Finite-size gap criteria for a qubit chain with a matrix-product ground state

On an infinite chain with the states |0⟩, |1⟩, Ω has amplitudes ⋯A(s₁)A(s₂)⋯, where
A(0) = [[1,1], [0,2]]
A(1) = [[1,0], [2,−2]]
In H = Σhᵢ, each h projects 3 adjacent sites on the kernel of their density matrix in Ω. Bound the bulk gap Δ.

All bounds are rounded outwards (lower ones down, upper ones up). The percentage width comes from the printed bounds.

The entries of A(s₁)A(s₂)A(s₃) give the 3-site states that occur in Ω:
(1,1): |000⟩ + 7|001⟩ + 3|010⟩ − |011⟩ + |100⟩ + 3|101⟩ + |110⟩ + |111⟩
(1,2): 7|000⟩ − 6|001⟩ − |010⟩ + 4|011⟩ + 3|100⟩ − 2|101⟩ + |110⟩
(2,1): 8|001⟩ + 4|010⟩ − 4|011⟩ + 2|100⟩ − 2|101⟩ − 2|110⟩ + 6|111⟩
(2,2): 8|000⟩ − 8|001⟩ − 4|010⟩ + 8|011⟩ − 2|100⟩ + 4|101⟩ + 6|110⟩ − 8|111⟩
They span 4 of 8 dimensions. Products of length 2 span all 2×2 matrices and 3 sites have exactly 4 zero-energy states. So on any longer stretch those differ only by their end indices, and Ω is the infinite chain's only one. The range of h is the orthogonal complement, spanned by these vectors:
|001⟩ + 3|011⟩ − |100⟩ − 3|110⟩
2|001⟩ − 4|010⟩ + 2|100⟩ − |101⟩ − |111⟩
|000⟩ + 3|010⟩ − |100⟩ − |101⟩ − 3|110⟩ − 3|111⟩
2|000⟩ − 2|001⟩ − 4|011⟩ − |100⟩ + 3|101⟩ − |110⟩ + |111⟩

H² is H plus anticommutators, and only those of overlapping terms can be negative. Projectors obey {h₁,h₂} ≥ −c(h₁ + h₂), where c² is the largest eigenvalue x < 1 of h₁h₂. Its distinct blocks with such an x above 0:
On the 16 states connected to |0000⟩ h₁ and h₂ have ranks 8 and 8; x = 0.334
So c ≤ 0.578, and likewise 0 at distance 2: H² ≥ (1 − 2Σc)H has coefficient −0.156 and fails.

Finite-size criteria. Let εₘ be the least nonzero level of m consecutive terms. Here ε₈ ≥ 0.0441, so for weights wⱼ the translates of (Σwⱼhⱼ)² sum to at least ε₈(Σwⱼ)²H/8, by Cauchy–Schwarz. That sum counts the products of terms n apart with weight qₙ = Σwⱼwⱼ₊ₙ. Compared with q₂H², it lacks only products of commuting terms, which are ≥ 0, and h² = h and {h,h′} ≤ h² + h′² bound its excess.
Knabe's flat weights: w = (1, 1, 1, 1, 1, 1, 1, 1), q = (8, 7, 6, 5, 4, 3, 2, 1), so 6H² + 4H ≥ (8²/8)·0.0441H, which is empty unless ε₈ > 1/2.
Gosset and Mozgunov's j(m + 1 − j): w = (4, 7, 9, 10, 10, 9, 7, 4), q = (492, 462, 392, 301, 206, 121, 56, 16), so 392H² + 240H ≥ (60²/8)·0.0441H, which is empty unless ε₈ > 8/15.

The transfer map E(X) = ΣA(s)XA(s)ᵀ is [[2,1,1,1], [2,0,0,2], [2,0,0,2], [4,−4,−4,8]] on X₁₁,X₁₂,X₂₁,X₂₂. From x²(x − 4)(x − 6) = 0 its top eigenvalue is λ = 6, with left eigenvector L = [[2,−3], [−3,5]] and right R = [[1,1], [1,2]]. The next in modulus is 4, so the correlation length is 2.47.

One site has density matrix [[7,−8], [−8,11]]/18. A single mode Σₓe^(ikx)(Oₓ − ⟨O⟩)Ω is orthogonal to Ω, so Δ is at most its energy f/S, where f and S are the Fourier sums over all x of ⟨O₀†HOₓ⟩ and of the connected Cₓ = ⟨O₀†Oₓ⟩. Leaving out each O that repeats a bound:
O | ⟨O⟩ | C₀, C₁, C₂ | f | k | S | Δ ≤
|0⟩⟨0| | 7/18 | 77/324, 7/162, 1/81 | 0.355 + 0.0345 cos k − 0.0177 cos 2k | 0 | 43/108 | 0.934
|0⟩⟨1| | −4/9 | 67/162, −1/81, 1/81 | 0.736 − 0.0705 cos k + 0.0286 cos 2k | 0 | 25/54 | 1.50
|1⟩⟨0| | −4/9 | 31/162, −1/81, 1/81 | 0.2438 − 0.1664 cos k + 0.02700 cos 2k | 0 | 13/54 | 0.434
Optimizing a plane wave of one tensor B that replaces the A's on 1, 2, 3, 4, 5, 6 sites (4, 8, 16, 32, 64, 128 parameters, 0.07 s) gives Δ ≤ 0.0703, 0.0680, 0.0664, 0.0652, 0.0644, 0.0637 at k = 0.

The lower bounds from each length follow, but no length makes a finite-size criterion positive. A semidefinite program also finds a γ for which H² − γH splits into positive m-term pieces and positive distant products, so Δ ≥ γ.
m | largest matrix | εₘ ≥ | unknowns in the program | γ | seconds
3 | 32 | 0.2210 | 78 | fails (≈ −0.0095) | 0.01
4 | 64 | 0.1335 | 406 | 0.00335 | 0.08
5 | 128 | 0.0898 | 1830 | 0.0126 | 2
6 | 256 | 0.0660 | 7750 | 0.0200 | 72
7 | 512 | 0.0522 | – | not run | 0.2
8 | 1024 | 0.0441 | – | not run | 1

So 0.0200 ≤ Δ ≤ 0.0637, a width of 69% of the upper bound.

Multiplying A(1) by t and rebuilding h gives these brackets, from γ on 5 terms and B on 5 sites:
t | correlation length | Δ
1/3 | 1.74 | 0.0237 to 0.0257
1/2 | 2.31 | 0.0213 to 0.0228
1 | 2.47 | 0.0126 to 0.0644
2 | 1.05 | 0 to 0.510
3 | 1.16 | 0 to 0.184